Ground-state phase diagram of the Ising model on the fluorite lattice

The infinite fluorite lattice has sites (0,0,0) of type A and (1,1,−1), (1,1,1) of type B, repeated with periods (2,2,0), (2,0,2) and (0,2,2), with metric R² = x² + y² + z². Each site has a spin σ = ±1, and H = Σ J σᵢσⱼ + Σ Y σᵢσⱼσₖσₗ, counting each pair once, with couplings labelled by symmetry class. Y acts on every image of the rhombus (1,1,−1), (0,0,0), (2,2,0), (1,1,1) (2 per site).

class | R² | example | pairs per site
1 | 3 | (0,0,0) to (1,1,1), A–B | 8/3
2 | 4 | (−1,1,1) to (1,1,1), B–B | 2

Bound the ground-state energy per site, E₀, for all real J₁, J₂ and Y.

With spatial averages C = ⟨σᵢσⱼ⟩ and U = ⟨σᵢσⱼσₖσₗ⟩, the energy per site is E = (8/3)J₁C₁ + 2J₂C₂ + 2YU. An inequality that holds in every state of a small cluster can be averaged over all the cluster's symmetry images. That makes it a linear constraint on these moments in any configuration, periodic or not. Below, a, b, c, … are the values on a cluster's sites, in order, and brackets give the classes of their pairs.

On the triangle a (0,0,0), b (−1,1,1), c (1,1,1) [ab, ac in class 1; bc in 2], ⟨(b+c−a)²⟩ = 3 − 4C₁ + 2C₂ ≥ 1, as the sum is odd, so L₁ = 1 − 2C₁ + C₂ ≥ 0.
On the sites of L₁, (a+b+c)² ≥ 1 gives L₂ = 1 + 2C₁ + C₂ ≥ 0.
On the rhombus a (1,1,−1), b (0,0,0), c (2,2,0), d (1,1,1), add these lines, whose means follow the arrows:
  −(ab + ac + bd + cd) → −4C₁
  2abcd → 2U
Over 2⁴ states the least sum is −2, so L₃ = 1 − 2C₁ + U ≥ 0.
On the sites of L₃, add:
  ab + ac + bd + cd → 4C₁
  2abcd → 2U
Over 2⁴ states the least sum is −2, so L₄ = 1 + 2C₁ + U ≥ 0.
On a (1,−1,−1), b (1,1,−1), c (0,0,0), d (2,2,0), e (1,−1,1), f (1,1,1), g (2,0,2), add:
  −(ac + bc + ce + cf) → −4C₁
  2(bf + ef) + ab + ae → 6C₂
  af − be → 0, in a further class 3, with R² = 8
  2dg − (cd + cg) → 0, in a further class 3′, with R² = 8
  −3(bcdf + cefg) → −6U
Over 2⁷ states the least sum is −8, so L₅ = 4 − 2C₁ + 3C₂ − 3U ≥ 0.
On the sites of L₅, add:
  ac + bc + ce + cf → 4C₁
  2(bf + ef) + ab + ae → 6C₂
  af − be → 0, in class 3
  2dg − (cd + cg) → 0, in class 3′
  −3(bcdf + cefg) → −6U
Over 2⁷ states the least sum is −8, so L₆ = 4 + 2C₁ + 3C₂ − 3U ≥ 0.
On a (1,1,−1), b (0,0,0), c (2,2,0), d (1,−1,1), e (−1,1,1), f (1,1,1), g (2,0,2), k (0,2,2), add:
  −(bf + cf + fg + fk) → −4C₁
  −2(af + df + ef) → −6C₂
  cg + ck + gk − (bc + bg + bk) → 0, in class 3′
  2(abcf + bdfg + befk) → 6U
Over 2⁸ states the least sum is −8, so L₇ = 4 − 2C₁ − 3C₂ + 3U ≥ 0.
On the sites of L₇, add:
  bf + cf + fg + fk → 4C₁
  −2(af + df + ef) → −6C₂
  cg + ck + gk − (bc + bg + bk) → 0, in class 3′
  2(abcf + bdfg + befk) → 6U
Over 2⁸ states the least sum is −8, so L₈ = 4 + 2C₁ − 3C₂ + 3U ≥ 0.

These, with the obvious 1 − C₂ ≥ 0 and 1 − U ≥ 0, enclose a polytope with 11 vertices. As E is linear, its least value at a vertex bounds E₀ from below.

vertex | k with Lₖ = 0 | C₁ | C₂ | U | E
I | 1, 3 | 1 | 1 | 1 | (8J₁ + 6J₂ + 6Y)/3
II | 1, 2, 3, 4 | 0 | −1 | −1 | −2J₂ − 2Y
III | 2, 4 | −1 | 1 | 1 | (6J₂ + 6Y − 8J₁)/3
IV | 1, 5 | 1/2 | 0 | 1 | (4J₁ + 6Y)/3
V | 7, 8 | 0 | 1 | −1/3 | (6J₂ − 2Y)/3
VI | 3, 4, 7, 8 | 0 | 1/3 | −1 | (2J₂ − 6Y)/3
VII | 5, 6 | 0 | −1/3 | 1 | (6Y − 2J₂)/3
VIII | 1, 2, 5, 6 | 0 | −1 | 1/3 | (2Y − 6J₂)/3
IX | 2, 6 | −1/2 | 0 | 1 | (6Y − 4J₁)/3
X | 3, 7 | 1/2 | 1 | 0 | (4J₁ + 6J₂)/3
XI | 4, 8 | −1/2 | 1 | 0 | (6J₂ − 4J₁)/3

Periodic structures realize these:
I: σ = +1 everywhere.
II: σ = +1 only where x + y + z ≡ 3 mod 4 (3-site cell).
III: σ = −1 on type A and σ = +1 on type B.
IV: σ = −1 only where x + y − z ≡ 0, 1, 7 mod 8 (6-site cell).
V: σ = +1 only where y ≡ 0 mod 4 (6-site cell).
VI: σ = −1 only where z ≡ 0, 1 mod 4 (6-site cell).
VII: σ = −1 only where x − z ≡ 0 mod 4 (6-site cell).
VIII: σ = −1 only at (0,0,0), (1,1,1), (1,3,3), with periods (2,2,0), (2,−2,0), (0,0,4) (6-site cell).
IX: σ = −1 only where x + y − z ≡ 0, 3, 5 mod 8 (6-site cell).
X: σ = −1 only at (0,0,0), with periods (4,0,0), (0,4,0), (0,0,4) (12-site cell).
XI: σ = −1 only at (0,0,0), (2,2,0), (2,0,2), with periods (4,0,0), (0,4,0), (0,0,4) (12-site cell).

As all 11 are realized, the bound is always exact. A realized vertex is a ground state wherever no adjacent vertex (in brackets) is lower, for example:
V: J₂ + Y ≤ 0 (VI), 2J₁ + Y ≥ 0 (X), Y ≥ 2J₁ (XI).
VI: J₂ ≤ 0 (II), J₂ + Y ≥ 0 (V), 2J₁ + 2J₂ + 3Y ≥ 0 (X), 2J₂ + 3Y ≥ 2J₁ (XI).
VII: 2J₁ + J₂ ≥ 0 (IV), J₂ + Y ≤ 0 (VIII), J₂ ≥ 2J₁ (IX).
VIII: Y ≤ 0 (II), 2J₁ + 3J₂ + 2Y ≥ 0 (IV), J₂ + Y ≥ 0 (VII), 3J₂ + 2Y ≥ 2J₁ (IX).
IX: 3J₂ ≥ 2J₁ (III), 2J₁ ≥ J₂ (VII), 2J₁ ≥ 3J₂ + 2Y (VIII).
X: 2J₁ + 3Y ≥ 0 (I), 2J₁ + Y ≤ 0 (V), 2J₁ + 2J₂ + 3Y ≤ 0 (VI).
XI: 3Y ≥ 2J₁ (III), 2J₁ ≥ Y (V), 2J₁ ≥ 2J₂ + 3Y (VI).

The last table starts from the box in which each moment has its own range, and admits the Lₖ by cluster size. It counts the region's vertices and those that a structure realizes. The searches whose results were kept took 1 s.

inequalities | vertices | realized | relative volume
none | 8 | 2 | 3.18
up to 3 sites | 6 | 3 | 1.59
up to 4 sites | 5 | 3 | 1.06
up to 7 sites | 8 | 7 | 1.03
up to 8 sites | 11 | 11 | 1.00